The lowest energy per electron in the attractive Hubbard model on a chain with triangles, four-rings and four sites per cell

Spin-½ electrons move on an infinite one-dimensional lattice with sites A, B, C and D in each cell. Each cell's bonds, with the far end's cell offset in brackets, are of five types:
  α: A–B, A–D
  β: A–C
  γ: B–C, C–D
  δ: A–A(1)
  ζ: D–B(1)
Coordination numbers are 5 for A, and 3 for B, C and D.

  H = −Σ_bonds t T_ij + Σ_sites U d_i,

with T_ij = Σ_σ (c†_iσ c_jσ + h.c.), n_i = n_i↑ + n_i↓ and d_i = n_i↑ n_i↓. Here t = 1 and U = −6. What is the least x = x_c for which H + xN ≥ 0 at every electron number N? Then −x_c is the infimum of the energy per electron.

Bounds are rounded outwards (lower ones down, upper ones up), and Lanczos's values of Δ up. Percentages come from the printed bounds.

A lower bound on x_c. A pair of energy Δ shows that x_c ≥ −Δ/2. At wave number k the one-electron levels solve ε⁴ + (2 cos k)ε³ − 6ε² + (4 − 2 cos k)ε + 3 − 4 cos k + 2 cos 2k = 0. Apply 2 c†_A↑ c†_A↓ + c†_B↑ c†_B↓ + c†_C↑ c†_C↓ + c†_D↑ c†_D↓, summed over the cells R with phase exp(ikR) at k = 0, to the empty lattice. Lanczos's recursion from this state has the diagonal elements −6, −84/55, ≈−0.31668, ≈−0.96102, ≈−0.63512 and squared couplings 110/7, ≈14.208, ≈11.511, ≈12.079. Numbers marked ≈ are rounded from exact fractions, which the later steps use. Two vectors give Δ = −207/55 − √(15129/3025 + 110/7) ≤ −8.3150, and further ones −8.8044, −8.9118 and −8.9411.
A larger basis has every configuration, up to translation, that H reaches in a few steps from a pair within one site. With 160 of them, the lowest Δ is about −8.953 at k = 0, −8.896 at π/6, −8.743 at π/3, −8.534 at π/2, −8.324 at 2π/3, −8.162 at 5π/6 and −8.098 at π. At k = 0 the proved bounds are:
steps | configurations | x_c is at least
1 | 18 | 4.1919
2 | 38 | 4.4189
3 | 64 | 4.4657
4 | 96 | 4.4749
6 | 160 | 4.4762
9 | 256 | 4.4763
Going on to 352 configurations adds nothing at this precision.
One electron at k = 0 has energy at most −3.7320, so x_c ≥ 3.732, which is no better.

An upper bound. Spread the terms of one cell of H + xN over equivalent places in a cluster operator h, or in several (I, II, …). The whole is then a positive sum of symmetric copies of these, so if the empty state is lowest in each, it is an exact ground state. The table has the least x for which this was proved, with each type of term's total shared equally and with the shares optimized. In equal sharing, each of several clusters counts once for every symmetric copy that it has per cell. The equivalent sites are B ~ D. Sites are named by position, so B1 is site B of cell 1.
row | sites | bonds | equal weights | optimized | excess over 4.4763 | seconds
(a) | A0 B0 C0; A0 D0 B1; A0 D0 A1 | 1α 1β 1γ; 1α 1ζ; 1α 1δ | 6.050 | 5.081 | 14% | 0.3
(b) | A0 B0 C0; C0 D0 B1; A0 D0 A1 | 1α 1β 1γ; 1γ 1ζ; 1α 1δ | 5.942 | 5.096 | 14% | 0.2
(c) | A0 C0 D0 B1; A0 D0 A1 B1 | 1α 1β 1γ 1ζ; 2α 1δ 1ζ | 6.246 | 5.008 | 12% | 0.2
(d) | A0 C0 D0 B1; A0 C0 D0 A1 | 1α 1β 1γ 1ζ; 1α 1β 1γ 1δ | 5.661 | 4.949 | 11% | 0.2
(e) | A0 C0 D0 A1 B1 | 2α 1β 1γ 1δ 1ζ | 5.073 | 4.886 | 9.2% | 0.2
(f) | A0 C0 D0 A1 B1 C1 | 2α 2β 2γ 1δ 1ζ | 4.857 | 4.857 | 8.5% | 0.2
(g) | A0 B0 C0 D0 A1 B1 | 3α 1β 2γ 1δ 1ζ | 4.999 | 4.827 | 7.8% | 0.4
(h) | A0 B0 C0 D0 A1 B1 C1 | 3α 2β 3γ 1δ 1ζ | 4.868 | 4.800 | 7.2% | 1
(i) | A0 D0 A1 B1 C1 D1 A2 | 3α 1β 2γ 2δ 1ζ | 5.422 | 4.670 | 4.3% | 1

Row (a), with sites numbered from 1 as listed, has bonds α 12, β 13, γ 23 in I, α 12, ζ 23 in II and α 12, δ 13 in III. At x = 5.09, take
  h on I = 0.054 T_12 − T_13 − 2 T_23 + 0.229 d_1 − 2.7 d_2 − 6 d_3 + 0.262 n_1 + 2.611 n_2 + 5.09 n_3.
  h on II = −0.409 T_12 − T_23 + 0.087 d_1 − 3.239 d_2 − 1.131 d_3 + 0.098 n_1 + 2.599 n_2 + 1.193 n_3.
  h on III = −1.645 T_12 − T_13 − 6.831 d_1 + 0.515 d_3 − 4.93 d_2 + 4.46 n_1 + 0.27 n_3 + 3.777 n_2.
With 1, 2, … electrons the lowest levels are all positive: about 0.002, 0.008, 0.71, 1.18, 5.56, 7.46 on I; 0.003, 0.007, 0.32, 0.52, 2.64, 3.50 on II; 0.003, 0.006, 0.81, 1.65, 4.57, 5.77 on III. So x_c ≤ 5.09. The table's 5.081 has a separate certificate, not shown, with less rounded coefficients.

Row (c) has bonds α 13, β 12, γ 23, ζ 34 in I and α 12 34, δ 13, ζ 24 in II. At x = 5.01, take
  h on I = −0.126 T_13 − T_12 − 2 T_23 − 0.389 T_34 + 0.243 d_1 − 4.588 d_3 − 0.584 d_4 − 6 d_2 + 0.303 n_1 + 3.865 n_3 + 0.447 n_4 + 5.01 n_2.
  h on II = −1.874(T_12 + T_34)/2 − T_13 − 0.611 T_24 − 6.243(d_1 + d_3)/2 − 6.828(d_2 + d_4)/2 + 4.707(n_1 + n_3)/2 + 5.708(n_2 + n_4)/2.
The levels are all positive: about 0.002, 0.004, 0.19, 0.28, 1.56, 2.25, 6.74, 8.32 on I; 0.76, 0.001, 1.72, 1.78, 3.85, 4.15, 6.68, 7.76 on II. So x_c ≤ 5.01. The table's 5.008 has a separate certificate.

Row (f) has bonds α 13 45, β 12 46, γ 23 56, δ 14, ζ 35. At x = 4.86, take
  h = −2(T_13 + T_45)/2 − (T_12 + T_46)/2 − 2(T_23 + T_56)/2 − T_14 − T_35 − 6(d_1 + d_4)/2 − 12(d_3 + d_5)/2 − 6(d_2 + d_6)/2 + 4.86(n_1 + n_4)/2 + 9.72(n_3 + n_5)/2 + 4.86(n_2 + n_6)/2.
The levels are all positive: about 0.66, 0.004, 1.33, 1.25, 2.87, 3.06, 5.26, 5.99, 9.09, 9.79, 13.66, 14.88. So x_c ≤ 4.86. The table's 4.857 has a separate certificate.

Row (g) has bonds α 12 14 56, β 13, γ 23 34, δ 15, ζ 46. At x = 4.83, take
  h = −0.76 T_12 − 1.362 T_14 + 0.122 T_56 − T_13 − 0.738 T_23 − 1.262 T_34 − T_15 − T_46 − 5.622 d_1 − 0.378 d_5 − 3.539 d_2 − 8.814 d_4 + 0.353 d_6 − 6 d_3 + 4.122 n_1 + 0.708 n_5 + 2.773 n_2 + 6.698 n_4 + 0.189 n_6 + 4.83 n_3.
The levels are all positive: about 0.005, 0.004, 0.006, 0.25, 1.33, 1.84, 3.72, 4.64, 7.88, 8.88, 13.54, 14.64. So x_c ≤ 4.83. The table's 4.827 has a separate certificate.

Row (i) is best, and equal weights reach only 4.857. Result: 4.4763 ≤ x_c ≤ 4.67. So no larger complex can lie more than 0.1937 per electron below the best of the trial states. The upper bound comes from row (i), by a separate certificate that is not shown.